Making a bootstrap see the offset charge of a circuit of four Josephson junctions on three islands

Superconducting islands 1, 2 and 3 and the ground, 0, are joined by the junctions 1–0, 2–0, 2–3 (flux phase π) and 3–0. A junction of the default area, 1, has capacitance C and Josephson energy 2, in units of e²/2C. A further capacitance C joins each of 1–2 and 2–3. H = 4(n − g)ᵀc⁻¹(n − g) + V, where c is the capacitance matrix in units of C, nⱼ = −i ∂/∂φⱼ counts Cooper pairs, with no cut-off, the offset charges are g = (0.3, 0.5, 0), and
  V = −2 cos φ₁ − 2 cos φ₂ − 2 cos φ₃ + 2 cos(φ₂ − φ₃).
Bound the ground energy E₀.

Bounds, including those on the charging energy, ε and the shift, are rounded outwards (lower ones down, upper ones up). Gaps and percentages come from the printed numbers.

Here c = [2, −1, 0; −1, 4, −2; 0, −2, 3], so the charging energy at g = 0 is (32n₁² + 24n₁n₂ + 16n₁n₃ + 24n₂² + 32n₂n₃ + 28n₃²)/13. With the offsets it is (800n₁² + 600n₁n₂ + 400n₁n₃ + 600n₂² + 800n₂n₃ + 700n₃² − 780n₁ − 780n₂ − 520n₃ + 312)/325. With uⱼ = exp(iφⱼ), n − g has the same commutators as n, so squares alone can't prove more than the ground energy at g = 0. But charges are integers, which makes each of these products P nonnegative:
  n₁(n₁ − 1), n₂(n₂ − 1), n₃(n₃ − 1), (n₁ + n₂)(n₁ + n₂ − 1), (n₁ + n₃)(n₁ + n₃ − 1), (n₂ + n₃)(n₂ + n₃ − 1), (n₁ − n₃)(n₁ − n₃ − 1), (n₁ − n₂)(n₁ − n₂ + 1), (n₂ − n₃)(n₂ − n₃ − 1), (n₁ + n₂ + n₃)(n₁ + n₂ + n₃ − 1)

Subtracting
  0.2n₁(n₁ − 1) + 0.5(n₂ + n₃)(n₂ + n₃ − 1)
leaves the charging energy (1470n₁² + 1200n₁n₂ + 800n₁n₃ + 875n₂² + 950n₂n₃ + 1075n₃² − 1430n₁ − 1235n₂ − 715n₃ + 624)/650, which is at least 0.166 for all real n. Its offset can only raise the energy, so E₀ ≥ 0.166 + min ε, where ε is the local energy of any exp F under (294n₁² + 240n₁n₂ + 160n₁n₃ + 175n₂² + 190n₂n₃ + 215n₃²)/130 + V. Take
  F = 0.45 cos φ₁ + 0.6 cos φ₂ + 0.54 cos φ₃ − 0.52 cos(φ₂ − φ₃)
  ∂₁F = −0.45 sin φ₁
  ∂₂F = −0.6 sin φ₂ + 0.52 sin(φ₂ − φ₃)
  ∂₃F = −0.54 sin φ₃ − 0.52 sin(φ₂ − φ₃)
  ε = (−239309 − 255400 cos φ₁ − 242608 cos φ₂ − 237880 cos φ₃ + 59535 cos 2φ₁ + 64800 cos(φ₁ + φ₂) + 38880 cos(φ₁ + φ₃) − 38880 cos(φ₁ − φ₃) − 64800 cos(φ₁ − φ₂) + 63000 cos 2φ₂ + 61560 cos(φ₂ + φ₃) + 250440 cos(φ₂ − φ₃) + 62694 cos 2φ₃ − 18720 cos(φ₁ + φ₂ − φ₃) + 18720 cos(φ₁ − φ₂ + φ₃) − 49920 cos(2φ₂ − φ₃) − 67392 cos(φ₂ − 2φ₃) + 54080 cos(2φ₂ − 2φ₃))/260000
A sum of squares proves ε ≥ −2.83, so E₀ ≥ −2.664. On the charge states (−1, 1, 0), (0, 0, 0), (0, 1, 0), (0, 2, −1), (1, 0, 0), (1, 1, 0),
  H = [1112/325, 0, −1, 0, 0, 0; 0, 0.96, −1, 0, −1, 0; −1, −1, 132/325, 1, 0, −1; 0, 0, 1, 772/325, 0, 0; 0, −1, 0, 0, 332/325, −1; 0, 0, −1, 0, −1, 752/325],
and the vector (0.22, 0.69, 1, −0.28, 0.5, 0.43) gives E₀ ≤ −1.20.

Level L imposes ⟨O†O⟩ ≥ 0 on products of up to L of V's exponentials, or up to L − 1 and one charge, and ⟨O†PO⟩ ≥ 0 on products of up to L − 1. The duals are checked exactly. The gap is the distance to the best upper bound, relative to the shift E₀(g) − E₀(0) ≈ 0.215.

L | free moments | lower bound without P | with P | gap | seconds
1 | 38 | −2.59 | −2.56 | 3.6 | 0.07
2 | 340 | −2.0447 | −1.8751 | 0.39 | 8

A trial state with all |nⱼ| ≤ 9 gives E₀ ≤ −1.792. At g = 0, the last bound without P and a similar trial state put E₀(0) in [−2.0447, −2.0069], so the shift lies in [0.131, 0.253]. At level 2 the heaviest term with P is about 0.59 O†PO, with P = n₁(n₁ − 1) and O ≈ 1 − 0.2u₁ − 0.1u₂ + 0.1u₃⁻¹ + 0.2u₂⁻¹ − 0.3u₁⁻¹ − 0.1u₂⁻¹u₃, rounded to tenths and without any smaller terms.

kept at level 2 (selected cases) | lower bound | part of the full gain
no P | −2.0447 | 0%
only ⟨P⟩ ≥ 0 | −2.0272 | 10.3%
only single islands' P | −1.9398 | 61.9%
only P = n₁(n₁ − 1) | −1.9914 | 31.4%
only P = n₂(n₂ − 1) | −1.9856 | 34.8%
only P = n₃(n₃ − 1) | −2.0447 | 0%
only P = (n₁ + n₂)(n₁ + n₂ − 1) | −2.0441 | 0.4%
only P = (n₁ + n₃)(n₁ + n₃ − 1) | −2.0402 | 2.7%
only P = (n₂ + n₃)(n₂ + n₃ − 1) | −1.9340 | 65.3%
only P = (n₁ + n₂ + n₃)(n₁ + n₂ + n₃ − 1) | −2.0406 | 2.4%
everything | −1.8751 | 100%

The last optimum without P has ⟨n⟩ = g, and its least ⟨P⟩ is ⟨(n₂ + n₃)(n₂ + n₃ − 1)⟩ = −0.077, which no integer charge allows.

As the first offset varies:

g₁ | E₀, from level 2 and a trial state
0 | [−1.909, −1.826]
0.1 | [−1.909, −1.822]
0.2 | [−1.898, −1.810]
0.4 | [−1.855, −1.775]